Temple and Schur bounds for Cr₄ as a butterfly

All 4 sites are Cr³⁺ (s = 3/2). H = Σ J Sᵢ·Sⱼ over 5 bonds (model values, cm⁻¹):
J = 9 on 1–4
J = 8 on 1–2, 1–3, 2–4
J = 4 on 2–3
Bound E(S), the lowest energy of total spin S, and find the ground state's spin.

Bounds are rounded outwards (lower ones down, upper ones up), and the terms of Schur's sum are rounded up. Errors and differences come from the printed numbers.

With S(…) summing spins, H is H₀ = 8 S₁·S(3,4) + 8 S(1,3,4)·S₂ plus V = S₁·S₄ − 4 S₂·S₃. If S(3,4) and S(1,3,4) have spins a and b, H₀ has Kambe's levels ε = −4 a(a+1) + 4 S(S+1) − 30. Piece by piece,
  S₁·S₄ ≥ −(3/2)×(3/2 + 1) = −3.75
  −4 S₂·S₃ ≥ −4×(3/2)×(3/2) = −9
So V ≥ −3.75 − 9 = −12.75.

By Weyl, a sector's nth level is at least its nth ε − 12.75; ρ is this bound for n = 2. Its first Kambe state has ⟨H⟩ = η ≥ E, where each bond of V adds J × projection factors × the dot product of the groups it joins. V's squared elements w to other states follow from 6j symbols, and only nonzero ones are listed. Temple gives E ≥ η − Σw/(ρ − η) if η < ρ. The Schur complement gives E ≥ L if L < ρ and Σ w/(ε − 12.75 − L) ≤ η − L.

S = 0, 4 multiplets: (a, b) = (3, 3/2) at ε = −78, (2, 3/2) at −54, (1, 3/2) at −38, (0, 3/2) at −30.
  η = −78 + 1×(1/2)×(−6) − 4×(4/5)×(−15/4) = −69, and ρ = −66.75.
  To (2, 3/2) at −54: w = (1 − 4)²×63/80 = 7.0875
  Temple: E ≥ −69 − 7.0875/2.25 ≥ −72.150.
  Schur: L = −70.766 works, as 7.0875/4.016 ≤ 1.7649 ≤ 1.766.

S = 1, 9 multiplets: (a, b) = (3, 3/2) at ε = −70, (3, 5/2) at −70, (2, 1/2) at −46, (2, 3/2) at −46, …
  η = −70 + 1×(1/2)×(−6) − 4×(4/5)×(−11/4) = −64.2. The lowest ε is degenerate, so Weyl's E ≥ −82.75 stands.

S = 2, 11 multiplets: (a, b) = (3, 3/2) at ε = −54, (3, 5/2) at −54, (3, 7/2) at −54, (2, 1/2) at −30, …
  η = −54 + 1×(1/2)×(−6) − 4×(4/5)×(−3/4) = −54.6. The lowest ε is degenerate, so Weyl's E ≥ −66.75 stands.

Diagonalization certifies −69.36934 ≤ E(0) ≤ −69.36933. Errors from that upper end, relative to η − E ≈ −69 + 69.36933 = 0.36933, with Schur and Ritz keeping the lowest Kambe states exactly:
  Weyl: ≥ −90.75 (5789%)
  Temple: ≥ −72.150 (753%)
  1 state: ≥ −70.766 (378%), ≤ −69 (100%)
  2 states: ≥ −69.3787 (2.5%), ≤ −69.356 (3.6%)
  3 states: ≥ −69.36955 (0.060%), ≤ −69.36891 (0.11%)
With the true second level, about −50.86, in place of ρ, Temple's formula would give −69 − 7.0875/18.14 ≈ −69.391, an error of 5.9%.

For other spins Weyl gives E(3) ≥ −42.75 from (3, 3/2), E(4) ≥ −10.75 from (3, 5/2), E(5) ≥ 29.25 from (3, 7/2), and no less for the rest. That leaves S = 0 and 1 open. With every sector diagonalized, E(0) ≤ −69.36933 and any other spin has E ≥ −66.6376, so 0 is lowest, by at least 2.73173 cm⁻¹.